A strict-correlation bound on the ground state of three electrons hopping on 6 sites in a row

A finite lattice model has three spin-½ electrons, at most two per site. The sites are at A 0, B 1, C 2, D 3, E 4, F 5. The Coulomb pair energy 36/r is rounded to w = 36, 18, 12, 9, 7 at distances r = 1, 2, 3, 4, 5. A pair on one site has w = 70. A uniform field, adding 11 per unit of the first coordinate, gives the rounded site energies v = A 0, B 11, C 22, D 33, E 44, F 55. With n_i counting the particles on site i, the Hamiltonian is Ĥ = T + Σ v_i n_i + W, where W is the total repulsion and T hops with amplitude −t = −10 along the bonds AB, BC, CD, DE, EF. E₀ is its lowest eigenvalue.

Bounds are rounded outwards (lower ones down, upper ones up). Gaps come from the printed numbers.

The pair energies are
   A  B  C  D  E  F
A 70 36 18 12  9  7
B    70 36 18 12  9
C       70 36 18 12
D          70 36 18
E             70 36
F                70

Upper bounds. Without hopping, the best configuration (list of occupied sites) is ABD, with repulsion 36 + 12 + 18 = 66 and site energy 44, so E₀ ≤ 110. A trial vector from diagonalizing 90 states of least |S_z| gives E₀ ≤ 80.30, with ⟨n⟩ = A 1.02, B 0.64, C 0.35, D 0.35, E 0.48, F 0.16. Gaps are relative to the 29.70 that hopping gains.

Lower bounds. For any potential u, Ĥ = (T + Σ (v_i + u_i) n_i) + (W − Σ u_i n_i). The first part describes free fermions, and is at least the sum of its lowest filled levels, which are rounded down here. The second is classical, and is at least its minimum over the 50 configurations.
1. Take u = 0. The filled levels sum to −2·7.03 + 9.23 = −4.83. The classical minimum is 37, at ACF (tied with ADF). So E₀ ≥ 32.17 (gap 162%).
2. Take u = −v, which leaves bare hopping. The filled levels sum to −2·18.02 − 12.47 = −48.51. The classical minimum is 66 + 44 = 110, at ABD. So E₀ ≥ 61.49 (gap 63%).
3. Take the mean field of the trial occupations, Σ_{j≠i} w_ij ⟨n_j⟩ + 35⟨n_i⟩, rounded and shifted: u = (29, 39, 31, 23, 12, 0). The filled levels sum to 2·24.37 + 38.11 = 86.85. The classical minimum is 45 − 72 = −27, at ACE. So E₀ ≥ 59.85 (gap 69%).
4. Maximize over u, which is Kohn–Sham theory with the strictly correlated functional, and round: u = (40, 41, 29, 17, 8, 0). The filled levels sum to 2·31.49 + 36.24 = 99.22. The classical minimum is 66 − 98 = −32, at ABD (tied with ABE, ACE and ACF). So E₀ ≥ 67.22 (gap 44%).

Before u is rounded, mixtures of the free ground states and of the classical minima share one density, A 1.00, B 0.56, C 0.44, D 0.55, E 0.36, F 0.09 (uncertified). The determinant of the filled levels is itself a trial state, with energy at most 91.0. The gap of 13.08 has two sources: the trial vector lies 6.12 above step 4's sum of levels and 6.96 above its classical minimum. Eight of the vector's likeliest configurations are
configuration | repulsion W | Σu | W − Σu above its minimum | probability
ABE | 36 + 9 + 12 = 57 | 89 | 0 | 0.241
ABD | 36 + 12 + 18 = 66 | 98 | 0 | 0.200
ACE | 18 + 9 + 18 = 45 | 77 | 0 | 0.158
ABF | 36 + 7 + 9 = 52 | 81 | 3 | 0.066
ACD | 18 + 12 + 36 = 66 | 86 | 12 | 0.062
ACF | 18 + 7 + 12 = 37 | 69 | 0 | 0.060
AAD | 70 + 12 + 12 = 94 | 97 | 29 | 0.038
AAE | 70 + 9 + 9 = 88 | 88 | 32 | 0.036

Changing the hopping, with u optimized anew and each gap relative to that hopping's gain:
t | E₀ ≥, with u = 0 | E₀ ≥, best u | E₀ ≤ | gap
1 | 47.8 | 106.17 | 109.11 | 330%
2 | 47.2 | 101.92 | 106.93 | 163%
8 | 37.4 | 75.92 | 87.71 | 53%
10 | 32.1 | 67.22 | 80.30 | 44%
20 | −2.6 | 23.60 | 39.89 | 23%
80 | −276.2 | −255.29 | −236.00 | 5.6%